Choosing N-representability conditions beyond P, Q and G: 6 electrons in 8 orbitals of TiH₄ with its Ti–H5 bond stretched to 2.35 Å

TiH₄, tetrahedral at the metal, with its Ti–H5 bond stretched from 1.73 to 2.35 Å. Bond lengths in Å: Ti–H2, Ti–H3 1.73. We keep 6 electrons in 8 delocalized RHF/def2-SVP orbitals, named by their main parts, and freeze the other 20. Filled in the mean field: 1 = σ(Ti–H2) + σ(Ti–H3), 2 = σ(Ti–H2) − σ(Ti–H3), 3 = σ(Ti–H5). Empty: 4 = d(Ti) + d′(Ti), 5 = d(Ti) − d′(Ti), 6 = σ*(Ti–H5), 7 = σ*(Ti–H2) − σ*(Ti–H3), 8 = σ*(Ti–H2) + σ*(Ti–H3).

H = Σ h_pq E_pq + ½ Σ (pq|rs)(E_pq E_rs − δ_qr E_ps), where E_pq = a_p†a_q + b_p†b_q, and a and b annihilate up and down electrons. Our bounds are for this finite model, defined by these rounded integrals, with h_pq = h_qp, (pq|rs) = (qp|rs) = (rs|pq) and all others zero. Repulsion integrals under 10 were replaced by their mean field. All energies are in millihartree.
h11 = −1903, h22 = −1935, h33 = −1650, h44 = −1981, h55 = −1983, h66 = −1841, h77 = −1818, h88 = −1438, h13 = 33, h16 = 47, h18 = −15, h27 = −171, h36 = −168, h38 = 46, h68 = 75
(11|11) = 375, (11|22) = 383, (11|33) = 203, (11|44) = 347, (11|55) = 345, (11|66) = 312, (11|77) = 359, (11|88) = 316, (22|22) = 402, (22|33) = 212, (22|44) = 383, (22|55) = 387, (22|66) = 345, (22|77) = 399, (22|88) = 330, (33|33) = 455, (33|44) = 291, (33|55) = 290, (33|66) = 337, (33|77) = 262, (33|88) = 257, (44|44) = 635, (44|55) = 579, (44|66) = 528, (44|77) = 521, (44|88) = 377, (55|55) = 635, (55|66) = 528, (55|77) = 531, (55|88) = 372, (66|66) = 522, (66|77) = 463, (66|88) = 348, (77|77) = 514, (77|88) = 367, (88|88) = 320
(12|12) = 142, (15|15) = 10, (16|16) = 12, (17|17) = 46, (18|18) = 55, (24|24) = 11, (27|27) = 95, (28|28) = 44, (36|36) = 85, (38|38) = 20, (45|45) = 28, (46|46) = 17, (47|47) = 19, (56|56) = 17, (57|57) = 13, (58|58) = 11, (67|67) = 17, (68|68) = 22, (78|78) = 37
(11|13) = −19, (11|18) = −36, (11|36) = 51, (11|68) = −31, (22|13) = −21, (22|18) = −31, (22|27) = 13, (22|36) = 62, (22|68) = −33, (33|13) = 16, (33|16) = −23, (33|18) = 23, (33|27) = 44, (33|36) = −59, (33|38) = −46, (33|68) = 31, (44|13) = −20, (44|16) = −44, (44|18) = 68, (44|27) = 138, (44|36) = 120, (44|68) = −47, (55|13) = −18, (55|16) = −38, (55|18) = 62, (55|27) = 146, (55|36) = 120, (55|68) = −39, (66|13) = −12, (66|16) = −38, (66|18) = 54, (66|24) = 12, (66|27) = 119, (66|36) = 83, (66|38) = −18, (66|68) = −25, (77|13) = −20, (77|16) = −28, (77|18) = 28, (77|27) = 107, (77|36) = 100, (77|68) = −42, (88|13) = −11, (88|16) = −13, (88|27) = 31, (88|36) = 43, (88|68) = −23
(12|17) = −69, (12|23) = −12, (12|26) = 15, (12|28) = −66, (12|67) = −15, (12|78) = 53, (13|36) = −13, (16|18) = −17, (16|27) = −24, (17|26) = −11, (17|28) = 42, (17|78) = −24, (18|27) = 59, (18|36) = 19, (24|47) = 10, (27|36) = 38, (28|78) = −29, (36|38) = 26, (36|68) = −32

How cheaply can we bound the energy E of the lowest singlet to within 3? The variational 2-RDM (two-electron reduced density matrix) lower bound, or bootstrap, is a semidefinite program. Its unknowns are the one- and two-body moments (expectation values), and it minimizes ⟨H⟩ under conditions that the true state meets. The moments that it finds, the minimizer, need not be those of any state. They can be taken real, and averaged over spin rotations and the changes of orbitals' signs that leave H unchanged. We start with the sum rules ⟨N⟩ = 6, ⟨E_pq N⟩ = 6⟨E_pq⟩ and ⟨S²⟩ = 0, and with ⟨O†O⟩ ≥ 0 for every O that removes two electrons (the P condition), adds two (Q) or moves one (G). At each step we try further conditions, going on to larger ones, up to a limit, if none gains much. We shortlist them by their results, and from that list keep the cheapest that meets the target, or else the cheapest that gains at least nine tenths as much as the best.

For orbital 1, say, α1 = a1†a1, β1 = b1†b1, α1′ = 1 − α1, n1 = E11, m1 = 2 − n1, S1 is its spin, and z1, s1 and d1 project on zero, single and double occupation. A configuration lists the number of electrons in each orbital. The upper bound comes from a truncated configuration-interaction (CI) trial state, here multireference CISD (up to two electrons moved from 22200000 or 22000200), at −6897.53. Its main configurations, with their weights rounded down, are 22200000 89.8%, 22000200 2.7%, 22100100 1.5%, 20200020 1.4%, 11200011 1.2%, 21100110 1.0%. We build several such states with the help of full CI, which is affordable here, and pick one with a small error. Full CI also guides the search, by showing how much is left to gain. Numbers are computed in floating point unless they are called proved. Proved bounds are rounded outwards. Unproved energies and gains can be off by 1 in their last digit, as we round them so that they add up. Working uses the printed numbers, an expectation value given without working uses the unrounded moments, and a 0 may be a small number rounded.

Step 1. P, Q and G give −6905.26, which leaves a gap of 7.73. We show a few of the moments, rounded, in units of 10⁻⁴. We mostly pick ones that differ a lot from the trial state's, or that a test below depends on.
moment | meaning | trial state | minimizer
d8 | orbital 8 doubly occupied | 40 | 116
m2 | holes in orbital 2 | 632 | 825
m2m3 | holes in orbital 2 times holes in σ(Ti–H5) | 142 | 449
m2n6 | holes in orbital 2 times electrons in σ*(Ti–H5) | 172 | 447
m2n7 | holes in orbital 2 times electrons in orbital 7 | 896 | 1217
E72 | an electron from orbital 2 to orbital 7 | 347 | 303
E72E63 | electrons from orbital 2 to orbital 7 and from σ(Ti–H5) to σ*(Ti–H5) | −1841 | −2354
Against the trial state, the minimizer changes the terms of H that move no electrons by +16.6. Among the others, it saves most on moving an electron from orbital 2 to orbital 7 (−5.1), then two electrons from orbital 2 and σ(Ti–H5) to σ*(Ti–H5) and orbital 7 (−3.9), then two electrons from orbitals 1 and 2 to orbitals 7 and 8 (−3.5).
With K = n4 + n5 + n6 + n7 + n8 electrons excited, ⟨K(K − 1)⟩/⟨K⟩ would be 1 for double excitations alone. It is 0.94 in the trial state and 1.49 in the minimizer, whose excitations come in larger bunches.

Erdahl's T1 condition is ⟨O†O + OO†⟩ ≥ 0 for any sum O of products of three annihilators. The three-body terms cancel. T2 is like T1, but for products of a creator followed by two annihilators. The negative eigenvalues of the whole T1 matrix, over spin orbitals, add up to −2296 in those units, with most weight on products of the orbitals 238 (11%), 138 (8%), 167 (7%) and 236 (6%). Those of T2 add up to −11314, led by 6†28 (3%), 8†67 (3%), 7†38 (3%) and 7†28 (3%).

To find the numbered tests, we scan thousands of simple inequalities at the minimizer, and pick a few that it breaks, favouring short ones with a large estimated gain. For contrast, we sometimes add one that it meets.

(1) This tests the amplitude for moving an electron from σ*(Ti–H5) to orbital 8 with the T2 operators u = b6†a1a8, v = b8†a1a8 and w = b8†a2a7, writing (u,v) for ⟨u†v + vu†⟩.
(u,u) = ⟨α1β6′α8 + α1′β6α8′⟩ = ⟨½ n8 + ¼ m1n6 − ¼ m1n8 − ¼ n6n8 + ⅓ S1·S6 + ⅓ S1·S8 + ⅓ S6·S8⟩ = ½(344) + ¼(200) − ¼(477) − ¼(234) + ⅓(−14) + ⅓(2) + ⅓(−39) = 27.25
(v,v) = ⟨α1α8β8′ + α1′α8′β8⟩ = ⟨½ n8 − d8 + ⅔ S1·S8⟩ = ½(344) − 116 + ⅔(2) ≈ 57
(w,w) = ⟨α2α7β8′ + α2′α7′β8⟩ = ⟨½ n7 − ¼ m2n7 + ¼ m2n8 − ¼ n7n8 + ⅓ S2·S7 + ⅓ S2·S8 + ⅓ S7·S8⟩ = ½(819) − ¼(1217) + ¼(428) − ¼(362) + ⅓(−193) + ⅓(23) + ⅓(−87) ≈ 36
(u,v) = ⟨b8†b6α1′ − b8†b6α8⟩ = ⟨−½ E86n8 + ⅓ E86m1 − ⅙ E81E16⟩ = −½(36) + ⅓(−181) − ⅙(−121) ≈ −58
(u,w) = 0
(v,w) = ⟨a1†a8†a7a2⟩ = ⟨⅙ E12E87 − ⅙ E82E17⟩ = ⅙(−144) − ⅙(95) ≈ −40
For O = u + v + w, (O,O) = 27.25 + 57 + 36 + 2(−58) + 2(0) + 2(−40) ≈ −76, which is impossible. The trial state gives 43. Mixing in 76/119 ≈ 64% of the trial state would repair it, so alone it can close at most that much of the gap.

T2′ extends T2 by letting each of its two squares add its own single annihilators, on any of the same orbitals, to O. Braces limit O to some orbitals. Three sets in braces give the orbitals for each of O's three factors. Doublet or quartet limits O to that spin. We can ask that a few orbitals have a positive reduced density matrix, with only the electron numbers and spins that the other orbitals can complete. Its higher moments are new unknowns, shared with any other condition on those orbitals.
A condition's cost is its number of Lagrange multipliers: one for an equation or inequality, and r(r + 1)/2 for each spin block with r rows, which makes 6304 for P, Q and G. Its least eigenvalue is that of its matrix at the current minimizer, in the moments' units, with a row for each distinct product of operators. Its gain is the rise in the bound when we add it and solve again. A density matrix has a row for each allowed state. Higher moments are chosen to make the least eigenvalue as large as possible, even where kept conditions share them.
To search for good orbitals for a type of condition, we estimate the gains of many choices, solve with up to three of the most promising, and list the best. Other candidates may just take the orbitals of a numbered test. In all we solve with 12 conditions, and list 7.
condition | cost | least eigenvalue | gain
(1) alone | 1 | – | 0.16
(1) with any coefficients | 6 | −28 | 0.16
T2′ on {5,8} | 81 | −4.4 | 0.00
density matrix of {3,6,8} | 105 | −4.3 | 0.49
quartet T2 on {2,6,7,8} | 300 | −48 | 0.58
quartet T2 on {1,6,7,8}†{1,6,7,8}{2,6,7,8} | 820 | −50 | 1.27
T1 on {1,2,6,7,8} | 875 | −45 | 0.80
We keep quartet T2 on {1,6,7,8}†{1,6,7,8}{2,6,7,8}, and the gap falls to 6.46.

Step 2.
moment | meaning | trial state | minimizer
d6 | σ*(Ti–H5) doubly occupied | 299 | 349
m2 | holes in orbital 2 | 632 | 811
m2m3 | holes in orbital 2 times holes in σ(Ti–H5) | 142 | 449
S3·S6 | spin correlation of σ(Ti–H5) and σ*(Ti–H5) | −201 | −245
E72 | an electron from orbital 2 to orbital 7 | 347 | 293
⟨K(K − 1)⟩/⟨K⟩ is 1.43, against 0.94 in the trial state.

The negative eigenvalues of T1 add up to −1320, led by 238 (9%), 138 (6%), 236 (6%) and 167 (6%). Those of T2 add up to −7334, led by 6†36 (3%), 7†38 (3%), 6†28 (3%) and 7†28 (2%).

(2) X = m1 + m3 − n6 − n8, or 4 less the electrons in orbitals 1, 3, 6 and 8, takes integer values, so X² ≥ X.
⟨X⟩ = ⟨m1 + m3 − n6 − n8⟩ = 368 + 1127 − 1101 − 315 = 79
⟨X²⟩ = ⟨m1 + m3 + n6 + n8 + 2 z1 + 2 z3 + 2 d6 + 2 d8 + 2 m1m3 − 2 m1n6 − 2 m1n8 − 2 m3n6 − 2 m3n8 + 2 n6n8⟩ = 368 + 1127 + 1101 + 315 + 2(100) + 2(390) + 2(349) + 2(80) + 2(128) − 2(206) − 2(379) − 2(1760) − 2(266) + 2(174) = 131
⟨½X(X − 1)⟩ = ½(131) − ½(79) = 26, so it holds. The trial state gives 72.

(3) This tests the amplitude for moving an electron from σ*(Ti–H5) to orbital 8 with the T2 operators u = b6†a3a6, v = b6†a3a8 and w = b6†a6a8.
(u,u) = ⟨α3α6β6′ + α3′α6′β6⟩ = ⟨½ n6 − d6 + ⅔ S3·S6⟩ = 38
(v,v) = ⟨α3β6′α8 + α3′β6α8′⟩ = ⟨½ n8 + ¼ m3n6 − ¼ m3n8 − ¼ n6n8 + ⅓ S3·S6 + ⅓ S3·S8 + ⅓ S6·S8⟩ = 397
(w,w) = ⟨α6β6′α8 + α6′β6α8′⟩ = ⟨½ n6 − d6 + ⅔ S6·S8⟩ = 181
(u,v) = ⟨a8†a6 − a8†a6α3′ − a8†a6β6⟩ = ⟨½ E86 − ½ n6E86 − ⅙ E86m3 − ⅙ E83E36⟩ = −125
(u,w) = ⟨−a8†a3α6 + a8†a3β6⟩ = ⟨⅙ E83n6 + ⅓ E63E86⟩ = −26
(v,w) = ⟨−a6†a3β6 + a6†a3α8⟩ = ⟨−½ E63n6 + ⅙ E63n8 − ⅙ E83E68⟩ = 201
For O = 6u + 3v − 2w, (O,O) = 36(38) + 9(397) + 4(181) + 36(−125) − 24(−26) − 12(201) = −623, which is impossible. The trial state gives 337.

We solve with 23 conditions, and list 12. From a long list like this one we also drop some at random, but never the best of all.
condition | cost | least eigenvalue | gain
(2) alone | 1 | – | 0.00
(3) with any coefficients | 6 | −13 | 0.10
T2′ on {1,5} | 81 | −1.7 | 0.00
density matrix of {3,6,8} | 105 | −2.7 | 0.25
quartet T2 on {1,3,6,8} | 300 | −32 | 0.30
(3) for every choice of orbitals | 336 | – | 0.10
quartet T2 on {2,6,7,8}†{2,6,7,8}{3,6,7,8} | 820 | −34 | 0.59
T1 on {1,2,6,7,8} | 875 | −15 | 0.15
density matrix of {3,6,7,8} | 902 | −1.1 | 0.64
density matrices of {2,3,6,8} and {3,6,7,8} | 1804 | −1.1 | 0.76
T1 on {1,2,3,6,7,8} | 2695 | −57 | 1.44
T2 on {2,6,7,8}†{2,3,6,8}{2,3,6,7,8} | 5476 | −60 | 0.95
We keep T1 on {1,2,3,6,7,8}, and the gap falls to 5.02.

Step 3.
moment | meaning | trial state | minimizer
d5 | orbital 5 doubly occupied | 2 | 18
m2 | holes in orbital 2 | 632 | 810
m2m3 | holes in orbital 2 times holes in σ(Ti–H5) | 142 | 353
S5·S8 | spin correlation of orbital 5 and orbital 8 | 0 | 7
E72 | an electron from orbital 2 to orbital 7 | 347 | 279
⟨K(K − 1)⟩/⟨K⟩ is 1.24, against 0.94 in the trial state.

The negative eigenvalues of T1 add up to −285, led by 227 (14%), 238 (10%), 228 (10%) and 334 (7%). Those of T2 add up to −3171, led by 6†36 (3%), 6†28 (2%), 7†28 (2%) and 7†38 (2%).

(4) The spin of orbital 8 can couple to orbital 5 only while that holds one electron, and S5·S8 is −¾ in a singlet and ¼ in a triplet. So S5·S8 ≤ ¼ s5.
⟨¼ s5 − S5·S8⟩ = ¼(2) − 7 = −6.5, which is impossible. The trial state gives 0.

Occupation probabilities are only the diagonal of a density matrix: each pattern of up and down electrons on the orbitals gets a nonnegative probability.
We solve with 19 conditions, and list 12.
condition | cost | least eigenvalue | gain
(4) alone | 1 | – | 0.03
density matrix of {5,8} | 15 | −3.4 | 0.03
occupation probabilities of {3,5,8} | 36 | −0.24 | 0.03
density matrix of {1,3,5,8} | 902 | −0.25 | 0.04
density matrices of {1,3,5,8} and {2,3,5,8} | 1804 | −0.25 | 0.05
quartet T2 on {1,2,3,6,7,8} | 4095 | −17 | 0.64
T1 on {1,2,3,4,6,7,8} | 6958 | −18 | 0.41
quartet T2 on {1,2,3,5,6,7,8} | 10878 | −17 | 0.66
all of T1 | 15792 | −26 | 0.60
quartet T2 | 25200 | −22 | 0.80
T2′ on {1,2,3,6,7,8} | 30201 | −93 | 2.62
T2 on {2,3,4,6,7,8}†{4,6,7,8}{1,2,3,6,7,8} | 33381 | −52 | 0.70
We keep T2′ on {1,2,3,6,7,8}, and the gap falls to 2.40.

These three additions cost 33716, and meet the target. Leaving out each addition in turn would lose 0.00, 0.04 and 2.62. So T1 on {1,2,3,6,7,8}, the costliest that the target can spare, could now be dropped, which would save 2695 and leave a gap of 2.44. For comparison, P, Q and G would leave 4.44 with all of T1 at a cost of 15792, or 2.06 with all of T2′ at a cost of 164856.

For the conditions that we kept, the Lagrange multipliers write H as a constant plus terms with nonnegative expectation values (a sum-of-squares certificate, too long to print). Rounding them and the trial state, checking in exact arithmetic and rounding the result outwards proves −6899.94 ≤ E ≤ −6897.52.
Evaluating the certificate in the trial state shows where the remaining gap is, rounded so as to add up: 0.15 in P, 0.21 in Q, 0.21 in G, 0.05 in T1 on {1,2,3,6,7,8} and 1.78 in T2′ on {1,2,3,6,7,8}. The other condition has under 0.01. Full CI gives −6899.21, so 1.68 of the gap is the trial state's own error.